A moment bootstrap for the extended Hubbard model on the strained honeycomb lattice at n = 1

Spin-½ electrons move on an infinite two-dimensional lattice with sites A and B in each cell. Each cell's bonds, with the far end's cell offset in brackets, are of two types:
  α (zigzag chains): B–A(1,0), B–A(0,1), with t = 1
  β (between chains): A–B, with t = 1.4
Each site has three bonds.

  H = Σ_bonds [−t T_ij + V q_i q_j] + Σ_sites (U/2) q_i²,

with T_ij = Σ_σ (c†_iσ c_jσ + h.c.) and q_i = n_i − 1. Here V = 3 and U = 12. There is n = 1 electron per site, and e is the ground-state energy per site. Which families of operators raise the lower bound on e most?

Bounds on e are rounded outwards (lower ones down, upper ones up). Gaps and percentages come from the rounded bounds.

For any operators O_a, the matrix ⟨O_a† O_b⟩ is positive semidefinite. The expectation values (moments) of a ground state averaged over the symmetries of H, particle–hole included, obey this. So the least energy of all symmetric moments that do, and that have the given density, is a lower bound, which a sum of squares certifies. Sites are named by position, so B10 is site B of cell (1,0). The equation of motion
  [c↑(A11), H] = −[c↑(B01) + c↑(B10)] + 12(n↓(A11) − ½) c↑(A11) − 1.4 c↑(B11) + 3 [q(B01) + q(B10) + q(B11)] c↑(A11)
suggests which O to try.

Positive density matrices on single bonds, kept throughout, give e ≥ −2.7318. At that optimum the amplitudes g = ⟨c†_i↑ c_j↑⟩ around a site have Σg² = 3 × 0.4883² ≈ 0.715, above Pauli's limit ⟨n↑⟩(1 − ⟨n↑⟩) = 0.500 × 0.500 ≈ 0.250. Operators are taken from windows: those of radius 0 to 3, counted in bonds, around the sites A00 B00 A01 B01 hold 4, 10, 20 and 32 sites. Taking as O every c_i and c†_i in the largest window gives −1.6865. That optimum has Σg² = 3 × 0.2647² ≈ 0.210. The site is empty, spin up, spin down or doubly occupied with probabilities 0.038, 0.462, 0.462 and 0.038, for which Cauchy–Schwarz allows 0.462(√0.038 + √0.038)² ≈ 0.070, so no state has these moments. Adding b_iσ = (2n_i,−σ − 1)c_iσ gives −1.2510. With windows of radius 0, 1, 2 and 3 this bound is −1.8040, −1.3051, −1.2599 and −1.2510.

Upper bounds come from trial states. Uncorrelated sites, filled at random so as to minimize just the on-site terms, have energy 0. A Hartree–Fock state (local spins up to 0.45, hardly any net spin) gives e ≤ −0.4235. Separate strips holding 11/12 of the bonds, in matrix-product states of bond dimension 120, give e ≤ −0.5053. A gap is the distance from a lower bound to −0.5053, relative to the energy 0.5053 gained over the uncorrelated sites.

Each round now tries every remaining family and keeps the best. One-site operators fill the window of radius 2, and the others that of radius 1, which has 9 bonds. Here a pair i, j is a bond; a triple i, j, k is any three connected sites; l is two bonds from i; S is the spin. Adjoints and all spin components are included. The 4-site ρ is the density matrix of the sites A00 B00 A01 B01. A ground state also has ⟨[H, O]⟩ = 0, which is tried for number-conserving O of low degree whose equation needs no new moments. Trials above a size limit were skipped. Each entry is the rise of the rounded lower bound, in percent of the distance 0.7457 from −1.2510 to the upper bound, and 0 stands for anything under 0.05.
family | new moments at first | round 1 | round 2 | round 3 | round 4
{n_i, n_i², S_i, c†_i c_j} | 165 | 58.1 | 1.2 | 0.7 | not tried
{c_i c_i, c_i c_j} | 55 | 0 | 0 | 0.3 | 0.1
q_i c_j | 114 | 68.5 | kept | kept | kept
S_i c_j | 138 | 26.0 | 8.6 | 8.0 | kept
c†_i c_j c_j | 113 | 4.3 | 5.9 | 3.0 | not tried
S_i S_j | 40 | 0 | 0 | 0 | 0
q_i b_j | 114 | 46.1 | 4.9 | 2.5 | not tried
c†_i c_j c_k | 833 | 7.5 | 9.9 | kept | kept
q_i q_j c_k | 423 | 0.2 | 0.2 | not tried | not tried
c†_i c_l | 131 | 0 | 0 | 0 | not tried
4-site ρ | 264 | 43.5 | 0.8 | 0.9 | not tried
⟨[H, O]⟩ = 0 | 0 | no equations | 0 | 0.1 | 0.1
Most of what {n_i, n_i², S_i, c†_i c_j} offered in round 1 is also supplied by q_i c_j. Most of what 4-site ρ offered in round 1 is also supplied by q_i c_j.

In the ladder each row adds to those above it. The last columns are some uncertified means at one optimum. Sums and limits use their unrounded values.
added | moments | largest matrix | seconds for this solve alone | lower bound | gap | q_i² | T_ij on α | q_i q_j on α | T_ij on β | q_i q_j on β | Σg² | its Cauchy–Schwarz limit
bonds only | 13 | 4 | <0.1 | −2.7318 | 441% | 0.392 | 1.953 | −0.392 | 1.953 | −0.392 | 0.715 | 0.238
c_i | 42 | 32 | <0.1 | −1.6865 | 234% | 0.076 | 1.059 | −0.076 | 1.059 | −0.076 | 0.210 | 0.070
b_i | 102 | 64 | <0.1 | −1.2510 | 148% | 0.287 | 0.816 | −0.287 | 1.237 | −0.287 | 0.179 | 0.205
q_i c_j | 216 | 82 | 0.1 | −0.7400 | 46% | 0.144 | 0.572 | −0.078 | 0.922 | −0.100 | 0.094 | 0.123
c†_i c_j c_k | 1193 | 154 | 2 | −0.6662 | 32% | 0.135 | 0.587 | −0.052 | 0.880 | −0.079 | 0.091 | 0.117
S_i c_j | 1555 | 172 | 3 | −0.6068 | 20% | 0.127 | 0.515 | −0.044 | 0.874 | −0.073 | 0.081 | 0.111
{c_i c_i, c_i c_j} | 1586 | 172 | 3 | −0.6059 | 20% | 0.126 | 0.512 | −0.043 | 0.875 | −0.072 | 0.081 | 0.110
A spin with three neighbours has Σ_j S_i·S_j ≥ −1.25. In the row 'c†_i c_j c_k', a site holds a spin with probability 0.865, which allows −1.081, yet the sum is −1.147. The later rows respect this to 0.01.

From the bound −0.6059 after round 4, leaving out q_i c_j costs 0.4322; c_i costs 0.2883; b_i costs 0.2037; c†_i c_j c_k costs 0.0699; S_i c_j costs 0.0578; {c_i c_i, c_i c_j} costs 0.0009.

The gap 0.1006 of the best bound splits among the terms of H by the difference of their uncertified means:
term | coefficient per site | mean in the bound | in the best trial state | part of the gap
q_i² | 6 | 0.1258 | 0.0950 | −0.185
T_ij on α bonds | −1 | 0.5121 | 0.2291 | 0.283
q_i q_j on α bonds | 3 | −0.0428 | −0.0116 | 0.094
T_ij on β bonds | −0.7 | 0.8746 | 1.0061 | −0.092
q_i q_j on β bonds | 1.5 | −0.0722 | −0.0717 | 0.001

Result: −0.6059 ≤ e ≤ −0.5053, a gap of 20%. The best mean-field energy found, −0.4235, is too high by 0.0818 to 0.1824.